A one-dimensional mixture of two Bose gases and one Fermi gas with contact repulsion

Spinless particles fill an infinite line, with ħ = 1, total density 1 and pair potentials λc δ(x − x′). We bound the ground-state energy per particle, E, at λ = 0.05, 0.1, 1 and 5.

Species | Density | Mass | c with A | c with B | c with C
A (boson) | 0.1 | 1 | 5 | 2 | 2
B (boson) | 0.2 | 5 | 2 | 4 | 2
C (fermion) | 0.7 | 1 | 2 | 2 | –

Bounds on E and e(γ) are rounded outwards (lower ones down, upper ones up). Gaps come from the printed numbers.

A Lieb–Liniger gas of density n, inverse mass μ and coupling g has the energy density μn³e(γ)/2, with γ = g/(μn). Here e rises from γ at weak coupling to π²/3, and is enclosed from its integral equation, at the unrounded γ. The lowest state of any symmetry is bosonic, so this is a lower bound for any set of species that share μ and g. Split H into such pieces, where the μ's of those that hold a species add to at most its 1/mass, and the g's of those that hold a pair to at most its λc. The pieces' energies add to a lower bound. Like fermions never meet, so their coupling counts as ∞.

λ | Piece | n | μ | g | γ | e(γ) ≥ | Energy
0.05 | ABC | 1 | 0.016 | 0.1 | 6.25 | 1.9516 | 0.01561
0.05 | A | 0.1 | 0.984 | 0.15 | 1.52 | 0.87217 | 0.00043
0.05 | B | 0.2 | 0.184 | 0.1 | 2.72 | 1.2750 | 0.00094
0.05 | C | 0.7 | 0.984 | ∞ | ∞ | 3.2898 | 0.55517
So E ≥ 0.5721.
0.1 | ABC | 1 | 0.033 | 0.2 | 6.06 | 1.9267 | 0.03179
0.1 | A | 0.1 | 0.967 | 0.3 | 3.10 | 1.3785 | 0.00067
0.1 | B | 0.2 | 0.167 | 0.2 | 5.99 | 1.9169 | 0.00128
0.1 | C | 0.7 | 0.967 | ∞ | ∞ | 3.2898 | 0.54558
So E ≥ 0.5793.
1 | ABC | 1 | 0.2 | 2 | 10.0 | 2.310 | 0.2310
1 | A | 0.1 | 0.8 | 3 | 37.5 | 2.966 | 0.0012
1 | C | 0.7 | 0.8 | ∞ | ∞ | 3.289 | 0.4513
So E ≥ 0.683. Unused coupling: BB 2.
5 | ABC | 1 | 0.2 | 5.1 | 25.5 | 2.831 | 0.283
5 | AC | 0.8 | 0.31 | 4.87 | 19.6 | 2.715 | 0.215
5 | A | 0.1 | 0.49 | 15.03 | 307 | 3.247 | 0.001
5 | C | 0.7 | 0.49 | ∞ | ∞ | 3.289 | 0.276
So E ≥ 0.77. Unused coupling: AB 4.9, AC 0.03, BB 14.9, BC 4.9.

From above, a group of species shares one Lieb–Liniger wavefunction, with μ averaged over its particles and g over its pairs. Groups that overlap are independent, and add the mean field λc n n′ for each two of their species. Separate domains divide the line; n is then the density inside one, and its energy is weighted by its share.

λ | Group | Domain (share) | n | μ | g | γ | e(γ) ≤ | Energy
0.05 | A | 1 (1) | 0.1 | 1 | 0.25 | 2.50 | 1.212 | 0.00061
0.05 | B | 1 (1) | 0.2 | 0.2 | 0.2 | 5.00 | 1.769 | 0.00142
0.05 | C | 1 (1) | 0.7 | 1 | ∞ | ∞ | 3.290 | 0.56424
Mean field adds 0.02300, so E ≤ 0.5893.
0.1 | A | 1 (1) | 0.1 | 1 | 0.5 | 5.00 | 1.769 | 0.00088
0.1 | B | 1 (1) | 0.2 | 0.2 | 0.4 | 10.0 | 2.311 | 0.00185
0.1 | C | 1 (1) | 0.7 | 1 | ∞ | ∞ | 3.290 | 0.56424
Mean field adds 0.04600, so E ≤ 0.6130.
1 | AB | 1 (1) | 0.3 | 7/15 | 29/9 | 23.0 | 2.789 | 0.0176
1 | C | 1 (1) | 0.7 | 1 | ∞ | ∞ | 3.290 | 0.5642
Mean field adds 0.4200, so E ≤ 1.002.
5 | A | 1 (0.1) | 1 | 1 | 25 | 25.0 | 2.824 | 0.141
5 | B | 2 (0.13) | 20/13 | 0.2 | 20 | 65.0 | 3.097 | 0.147
5 | C | 3 (0.77) | 10/11 | 1 | ∞ | ∞ | 3.290 | 0.952
So E ≤ 1.24.

Method | λ = 0.05 | λ = 0.1 | λ = 1 | λ = 5
E ≥, pieces of one species (0.03 s per λ) | 0.5662 | 0.5669 | 0.568 | 0.56
E ≥, pieces of up to two species (0.05 s) | 0.5707 | 0.5760 | 0.643 | 0.75
E ≥, pieces of up to three species (0.07 s) | 0.5721 | 0.5793 | 0.683 | 0.77
E ≤, all independent | 0.5893 | 0.6130 | 1.029 | 2.87
E ≤, one group | 1.3818 | 1.3818 | 1.382 | 1.39
E ≤, all apart | 0.7680 | 0.8426 | 1.141 | 1.24
E ≤, best grouping | 0.5893 | 0.6130 | 1.002 | 1.24
best gap/upper bound | 2.9% | 5.5% | 32% | 38%